Lehmann's bounds on three ¹A₁ levels of BeH₃⁵⁺ (triangle with a long tail, R = 1.25 bohr)

Two electrons move in the continuum around fixed nuclei: H(1), H(2) and Be form an equilateral triangle of side R, and H(3) is a distance 2R beyond Be, on the line from the triangle's centre, where R = 1.25. In atomic units Ĥ = h₁ + h₂ + 1/r₁₂, with h = −∇²/2 − 1/r_H(1) − 1/r_H(2) − 4/r_Be − 1/r_H(3). Energies omit the nuclear repulsion, 1/1.25 + 2·4/1.25 + 4/2.5 + 2·1/3.637 ≈ 9.350. The point group is C2v, with H(1) at (0, 0.63, −1.13), H(2) at (0, −0.63, −1.13), Be at (0, 0, −0.05) and H(3) at (0, 0, 2.45). In the sector ¹A₁ (totally symmetric), the levels are E₀ ≤ E₁ ≤ …, with each multiplet counted once. Enclose the lowest few together.

Energy bounds are rounded outwards (lower ones and ρ down, upper ones up), and certified gaps are rounded up. Heights above E₀ and their percentages come from the printed bounds.

The states of h below −1.87 are counted by the eigenvalues above 1 of its Birman–Schwinger kernel. Expanding that in 1540 Sturmians, with a bound on the rest, shows that eigenvalue number 15 is at most 0.94, so there are only 14: 7×a₁ + 3×b₂ + 3×b₁ + a₂. Gaussian orbitals |i⟩ approximate those, and 6×a₁ + 4×b₂ + 3×b₁ + a₂ more allow for correlation. Bounds on their residuals prove h ≥ Σ eᵢ|i⟩⟨i| − 1.87(1 − P), where P projects on all 28. These are the main ones used below, with their radius about the centre of charge, their mean inverse distance from each kind of centre (which shows where they sit) and their e:

orbital | √⟨r²⟩ | ⟨1/r_H(1)⟩ | ⟨1/r_Be⟩ | ⟨1/r_H(3)⟩ | e
1a₁ | 0.439 | 0.81 | 3.99 | 0.40 | −10.010
2a₁ | 1.29 | 1.28 | 1.11 | 0.30 | −4.581
3a₁ | 1.4 | 0.51 | 1.06 | 0.55 | −3.536
4a₁ | 2.1 | 0.52 | 0.60 | 0.81 | −2.548
5a₁ | 2.3 | 0.65 | 0.68 | 0.49 | −2.354
6a₁ | 2.0 | 0.56 | 0.60 | 0.32 | −2.169
7a₁ | 2.6 | 0.48 | 0.59 | 0.46 | −2.062

Without repulsion a configuration has its bare energy, the sum of its e. A state with an electron outside P is only known to lie above −10.010 − 1.87 = −11.880, a ceiling on every bound from these orbitals. Bazley's projection restores part of the repulsion: by Cauchy–Schwarz, 1/r₁₂ is at least the operator that is (Q r₁₂ Q)⁻¹ on a set Q of configurations and 0 elsewhere, so that replacement lowers every level.

Alone in Q, a configuration is lifted by 1/⟨r₁₂⟩, which is less than its true ⟨1/r₁₂⟩, while the others stay at their bare energies. The lowest few are:

sector | configuration | bare | ⟨r₁₂⟩ | bare + 1/⟨r₁₂⟩ | ⟨1/r₁₂⟩
¹A₁ | (1a₁)² | −10.010 − 10.010 = −20.020 | 0.5486 | −18.20 | 2.49
¹A₁ | 1a₁ 2a₁ | −10.010 − 4.581 = −14.591 | 1.197 | −13.76 | 1.11
¹A₁ | 1a₁ 3a₁ | −10.010 − 3.536 = −13.546 | 1.380 | −12.82 | 1.02
¹A₁ | 1a₁ 4a₁ | −10.010 − 2.548 = −12.558 | 2.049 | −12.07 | 0.595
¹A₁ | 1a₁ 5a₁ | −10.010 − 2.354 = −12.364 | 2.128 | −11.89 | 0.697
¹A₁ | 1a₁ 6a₁ | −10.010 − 2.169 = −12.179 | 1.941 | −11.66 | 0.604
¹A₁ | 1a₁ 7a₁ | −10.010 − 2.062 = −12.072 | 2.495 | −11.67 | 0.560

That projection supplies a ρ ≤ Eₙ. Take the lowest n Ritz functions ψ of K correlated Gaussians, with upper bounds λ and residuals r = (Ĥ − λ)ψ. If their matrix of (Ĥ − x)(Ĥ − ρ) has k negative eigenvalues, then at least k levels lie between x and ρ, so Eₙ₋ₖ > x. That is Lehmann's bound. Even with half its kinetic energy, h is certified to stay above −19.8. So with T the electrons' kinetic energy and any s > 0, Ĥ + c ≥ (T + s)/2 for c = 39.6 + s/2. Dividing the product by Ĥ + c gives a weighted bound, in which (ρ + c)μ takes the place of ‖r‖² when x is near λ, for a certified μ ≥ 2⟨r|(T + s)⁻¹|r⟩. For comparison, "one by one" estimates the gap from applying that to single functions from the top down, each taking as its ρ the better of the result for the level above and Bazley's bound on it.

¹A₁ has 13·14/2 (a₁⊗a₁) + 7·8/2 (b₂⊗b₂) + 6·7/2 (b₁⊗b₁) + 2·3/2 (a₂⊗a₂) = 143 configurations. With Q made from the lowest orbitals:

orbitals | size of Q | E₀ ≥ | E₁ ≥ | E₂ ≥ | E₃ ≥
1 | 1 | −18.198 | −14.591 | −13.546 | −12.558
2 | 3 | −18.167 | −13.731 | −13.546 | −12.558
3 | 4 | −18.165 | −13.728 | −13.546 | −12.558
4 | 5 | −18.162 | −13.727 | −13.546 | −12.558
6 | 10 | −18.128 | −13.725 | −12.789 | −12.558
9 | 21 | −18.118 | −13.692 | −12.778 | −12.179
14 | 41 | −18.102 | −13.684 | −12.757 | −12.060
21 | 86 | −18.046 | −13.631 | −12.735 | −12.040
28 | 143 | −17.868 | −13.594 | −12.680 | −12.014

Take n = 3, ρ = −12.014, s = 10 and c = 44.6. In brackets is each Ritz value's gap to its weighted lower bound, with both rounded outwards:

K | λ₀ | λ₁ | λ₂ | seconds
12 | −17.644 (2.274) | −13.429 (4.727) | −12.534 (4.748) | 0.5
24 | −17.672 (0.128) | −13.529 (1.042) | −12.624 (1.634) | 1.1
48 | −17.680 (0.025) | −13.550 (0.159) | −12.645 (0.396) | 3.1
96 | −17.6819 (0.0029) | −13.553 (0.020) | −12.649 (0.054) | 9.7
192 | −17.68207 (0.00036) | −13.5537 (0.0023) | −12.6503 (0.0063) | 36
384 | −17.682099 (0.000049) | −13.55376 (0.00041) | −12.6504 (0.0012) | 140

At K = 384, the certified gaps compare with the estimates from the matrix's diagonal alone:

level | ‖r‖²/(ρ − λ) | unweighted gap | μ(ρ + c)/(ρ − λ) | weighted gap | one by one
E₀ | 1.18/5.668099 ≈ 0.21 | 0.21 | 8.40×10⁻⁶·32.586/5.668099 ≈ 4.8×10⁻⁵ | 0.000049 | 6.3×10⁻⁵
E₁ | 1.15/1.53976 ≈ 0.75 | 1.2 | 1.86×10⁻⁵·32.586/1.53976 ≈ 0.00039 | 0.00041 | 0.00066
E₂ | 1.27/0.6364 ≈ 2.0 | 1.7 | 2.18×10⁻⁵·32.586/0.6364 ≈ 0.0011 | 0.0012 | 0.0011

level | leading configurations (uncertified) | best enclosure | height above E₀
E₀ | (1a₁)² 98% | [−17.682148, −17.682099] | —
E₁ | 1a₁ 2a₁ 96% | [−13.55417, −13.55376] | [4.127929, 4.128388] (±0.0056%)
E₂ | 1a₁ 3a₁ 90% | [−12.6516, −12.6504] | [5.030499, 5.031748] (±0.012%)